Eight spin-½ electrons on Haldane's sphere at 2l = 17 with V₀ and V₁ repulsion, total spin 3

N = 8 spin-½ electrons share the 18 orbitals of one Landau level on a sphere, a finite shell with l = 17/2. That is the value 2l = (5/2) N − 3 of Halperin's singlet ν = 2/5 state. With n_m the number of pairs of angular momentum 2l − m (spin triplets for odd m, singlets otherwise), and Haldane's pseudopotentials V_m as coefficients,
H = n₀ + 0.1 n₁.
Bound the lowest energy E with total spin S = 3.

After allowing for any numerical error, bounds are rounded outwards (lower ones down, upper ones up). Gaps come from the printed numbers.

The 18 numbers n_m ≥ 0 sum to 28, of which S(S + 1)/2 + 3N(N − 2)/8 = 24 are triplets. Spread evenly over the pair states they give 1.336, the mean energy of all 529,074 states with S = S_z = 3. The best S = 3 vector in 18,294 occupation states (2 s) gives E ≤ 0.127. Gaps to the upper bound are given as shares of the 1.209 gained below that mean.

Minimizing ⟨H⟩ over mean n_m, under conditions that every state obeys, bounds E from below. The rank-k density multipole has the square G_k = 8 + 2 Σ R_k(m) n_m ≥ 0, where the 6j symbol in R_k(m) = 18(−1)^m{17/2 17/2 17−m; 17/2 17/2 k} makes it a polynomial in x = (17 − m)(18 − m)/161.5 − 1: R₁ = x, R₂ = (969 x² + 6 x − 323)/640. The spin density gives G′_k = 24 + 2 (Σ_triplet − 3 Σ_singlet) R_k n_m ≥ 0.
The G_k with k ≤ 10 leave the bound at the trivial 0. So does the full linear program (0.3 s), which leaves a gap of 11%.

For cubic O, O†O + OO† has no three-body part, so it constrains the n_m too. Its positivity for O = a†a†a† (T1: 46 blocks up to 6×6, 0.1 s) leaves the bound as it is. Adding O = a†a†a (T2: 51 blocks up to 18×18, 0.3 s) leaves the bound as it is. In all, 0.000 ≤ E ≤ 0.127. The lower bound doesn't even rule out a zero-energy state.

The mean n_m for m ≤ 9 at each optimum, and the structure factor from all the unrounded n_m (uncertified):
m | x | spread evenly | linear program | best trial
0 | 0.89 | 0.82 | 0 | 0.0001
1 | 0.68 | 5.18 | 0 | 1.27
2 | 0.49 | 0.73 | 1.65 | 1.94
3 | 0.30 | 4.55 | 13.41 | 7.35
4 | 0.13 | 0.63 | 0 | 0.61
5 | −0.03 | 3.92 | 0 | 4.10
6 | −0.18 | 0.54 | 0 | 0.32
7 | −0.32 | 3.29 | 0 | 3.20
8 | −0.44 | 0.44 | 0 | 0.34
9 | −0.55 | 2.67 | 4.65 | 3.08
G_k/8 for k = 1, …, 12, linear program: 0, 0.41, 0, 0, 2.81, 2.03, 0.51, 0.32, 0, 0, 0.56, 1.15.
Best trial: 0.07, 0.12, 0.38, 0.92, 1.45, 1.29, 0.94, 0.71, 0.58, 0.56, 0.60, 0.65.

The same conditions, spin by spin:
S | E ≥ | E ≤
0 | 0.000 | 0.001
1 | 0.000 | 0.046
2 | 0.000 | 0.081
3 | 0.000 | 0.127
4 | 0.073 | 0.176
The ground state must have S ≤ 3. A Zeeman term −B S_z forces S = 4 when B > 0.176, and can't when 0 ≤ B < 0.018.